Exactly solvable pieces for the SU(4) Heisenberg model on the star lattice with the short diagonals of its dodecagons, J = (1, 1, 1)

SU(4) spins, each with four colours, sit on the infinite star lattice with the short diagonals of its dodecagons. Its 2D cell has six sites (A1 to A6), and A6(0,−1) is A6 shifted by (0,−1) cells. Each cell's 21 bonds form three symmetry classes:
class 1, J₁ = 1: A1–A2, A1–A4, A2–A4, A3–A5, A3–A6, A5–A6 (making triangles)
class 2, J₂ = 1: A1–A6(0,−1), A2–A5(−1,0), A3–A4 (making dimers)
class 3, J₃ = 1: A1–A3, A1–A3(0,−1), A1–A5(−1,0), A1–A5(0,−1), A2–A3, A2–A3(−1,0), A2–A6(−1,0), A2–A6(0,−1), A4–A5, A4–A5(−1,0), A4–A6, A4–A6(0,−1) (short diagonals, making a connected net)
H = Σ J Pᵢⱼ counts each bond once, and Pᵢⱼ swaps two sites' colours. Bound the ground-state energy per site, e.

Decimal bounds are rounded outwards (lower ones down, upper ones up). Gaps and percentages come from the printed numbers.

Let pₖ be the mean of ⟨P⟩ over class k. The classes have 1, 1/2 and 2 bonds per site, so e = p₁ + (1/2)p₂ + 2p₃. An operator inequality on a small piece, averaged over its symmetry copies, constrains p₁, p₂ and p₃ in any state. Minimizing e under such constraints gives a lower bound. A piece's sites are numbered as listed. The sum C of all swaps within a set equals Σ (column − row) over the boxes of its Young diagram, which has at most four rows, and subsets' diagrams combine by the Littlewood–Richardson rule. Diagrams are given by row lengths, in the order of the C terms.

Single bonds allow −1 ≤ p₁, p₂, p₃ ≤ 1, so e ≥ −7/2, with the optimum p = (−1, −1, −1).

Stars.
(a) On the seven-arm star {A1, A2, A3, A4, A3(0,−1), A5(−1,0), A5(0,−1), A6(0,−1)}, P₁₂+P₁₃+P₁₄+P₁₅+P₁₆+P₁₇+P₁₈ = C(1…8) − C(2…8) has minimum −3, at [3,2,2,1] [3,2,2] (C = −4, −1), [3,3,1,1] [3,3,1] (C = −2, 1), [4,2,1,1] [4,2,1] (C = 0, 3) and others, and next −2. Its bonds 1–2, 1–4 (class 1), 1–8 (class 2) and 1–3, 1–5, 1–6, 1–7 (class 3) give 2p₁ + p₂ + 4p₃ ≥ −3, which the last optimum's −7 violates.
By (a), e = (1/2)(2p₁ + p₂ + 4p₃) ≥ −3/2, now at p = (0, 0, −3/4).

Simplices gain nothing, as p = (0, 0, −3/4) still satisfies all 4 inequalities kept for these pieces, which aren't listed here.

Complete multipartite pieces.
(b) On the complete bipartite graph of 2 + 4 sites {A1, A6(0,−1), A2, A4, A3(0,−1), A5(0,−1)}, P₁₃+P₁₄+P₁₅+P₁₆+P₂₃+P₂₄+P₂₅+P₂₆ = C(1…6) − C(3…6) − C(1,2) has minimum −4, at [2,2,1,1] [2,2] [1,1] (C = −5, 0, −1), [3,1³] [3,1] [1,1] (C = −3, 2, −1), [2,2,1,1] [2,1,1] [2] (C = −5, −2, 1) and others, and next −3. Its bonds 1–3, 1–4, 2–5, 2–6 (class 1) and 1–5, 1–6, 2–3, 2–4 (class 3) give 4p₁ + 4p₃ ≥ −4, which the last optimum's −3 satisfies.
They gain nothing, as p = (0, 0, −3/4) still satisfies all 8 inequalities kept for these pieces. The others aren't listed here.

Pieces with weighted inner bonds.
(c) On the 5-site piece {A1, A6(0,−1), A2, A4, A3(0,−1)}, 2(P₁₃+P₁₄+P₁₅+P₂₃+P₂₄+P₂₅) − P₁₂ = 2C(1…5) − 2C(3…5) − 3C(1,2) has minimum −7, at [2,1³] [2,1] [1,1] (C = −5, 0, −1), [2,1³] [1³] [2] (C = −5, −3, 1) and [2,2,1] [2,1] [2] (C = −2, 0, 1), and next −5. Its bonds 1–3, 1–4, 2–5 (class 1), 1–2 (class 2) and 1–5, 2–3, 2–4 (class 3), counted with their weights, give 6p₁ − p₂ + 6p₃ ≥ −7, which the last optimum's −9/2 satisfies.
They gain nothing, as p = (0, 0, −3/4) still satisfies all 169 inequalities kept for these pieces. The others aren't listed here.

Trial states give upper bounds.
A group of n sites, antisymmetrized in n colours, has P = −1 inside. Between groups of n and m sites with s colours in common, ⟨P⟩ = s/(nm).
Colour {A1, A3(0,−1), A5(0,−1)} with 1,2,3, {A2, A4, A6(0,−1)} with 1,3,4, {A3, A5, A1(0,1)} with 1,2,4 and {A6, A2(0,1), A4(0,1)} with 2,3,4, and repeat by (1,0) and (1,−2). Then p₁ = (4 × (−1) + 8 × 2/9)/12 = −5/27, p₂ = 2/9 and p₃ = (8 × (−1) + 16 × 2/9)/24 = −5/27, so e ≤ −4/9 < −0.4444.
Colour {A1, A2, A5(0,−1), A6(0,−1)} with 1,2,3,4, {A3, A4, A5, A6} with 1,2,3,4 and {A1(0,1), A2(0,1), A3(0,1), A4(0,1)} with 1,2,3,4, and repeat by (1,0) and (1,−2). Then p₁ = (8 × (−1) + 4 × 1/4)/12 = −7/12, p₂ = (3 × (−1) + 3 × 1/4)/6 = −3/8 and p₃ = (6 × (−1) + 18 × 1/4)/24 = −1/16, so e ≤ −43/48 < −0.8958.
Random colours have e = 7/8, and the second state gains 85/48 on that.

Each row keeps the pieces above it, except in the last column. Gaps run from the exact fractions above to the −43/48 of the second state, relative to that gain.
pieces added | inequalities kept for these pieces (the strongest for each left side) | e ≥ | gap | e ≥ from these and single bonds
single bonds | 6 | −3.5000 | 147% | −3.5000
stars | 16 | −1.5000 | 34% | −1.5000
simplices | 4 | −1.5000 | 34% | −3.5000
complete multipartite pieces | 8 | −1.5000 | 34% | −1.8334
pieces with weighted inner bonds | 169 | −1.5000 | 34% | −1.8500
The last column also rests on:
  3p₂ + 6p₃ ≥ −5, from equal weights on the complete bipartite graph of 3 + 3 sites {A1, A2, A4, A3, A5(−1,0), A6(0,−1)}
  3p₁ + 2p₂ + 8p₃ ≥ −7, from weights 2 (4–5, 4–6) and 1 (1–2, 1–3, 1–4, 1–5, 1–6, 2–3, 2–4, 2–5, 2–6) on the 6-site piece {A1, A2, A3, A4, A5(−1,0), A6(0,−1)}
  6p₁ + 9p₂ + 18p₃ ≥ −15, from weights 3 (1–4, 1–5, 1–6, 2–4, 2–5, 2–6, 3–4, 3–5, 3–6) and 2 (4–5, 4–6, 5–6) on the 6-site piece {A3, A5(−1,0), A6(0,−1), A1, A2, A4}
  for complete multipartite pieces, e = (1/4)(4p₁ + 4p₃) + (1/6)(3p₂ + 6p₃) ≥ −1 − 5/6 = −11/6
  for pieces with weighted inner bonds, e = (3/40)(6p₁ − p₂ + 6p₃) + (1/10)(3p₁ + 2p₂ + 8p₃) + (1/24)(6p₁ + 9p₂ + 18p₃) ≥ −21/40 − 7/10 − 5/8 = −37/20
Of the inequalities kept in all rows together, 191 aren't printed above, as no bound in the table needs them.

So −1.5000 ≤ e ≤ −0.8958. With e ≤ −43/48, single bonds and the lettered inequalities force p₃ ≤ 0.303.

Varying J₂ alone also uses:
  2p₁ + 4p₃ ≥ −3, from equal weights on the six-arm star {A1, A2, A3, A4, A3(0,−1), A5(−1,0), A5(0,−1)}
  2p₁ + 2p₂ − p₃ ≥ −3, from weights 2 (1–2, 1–3) and −1 (2–3) on the triangle {A1, A2, A6(0,−1)}
  6p₁ + 9p₂ + 18p₃ ≥ −15, as above
The bound is then a broken line:
J₂ | optimal p | e ≥
0 to 1 | (0, 0, −3/4) | −3/2
1 to 2 | (−3/4, −5/6, −1/6) | −13/12 − (5/12)J₂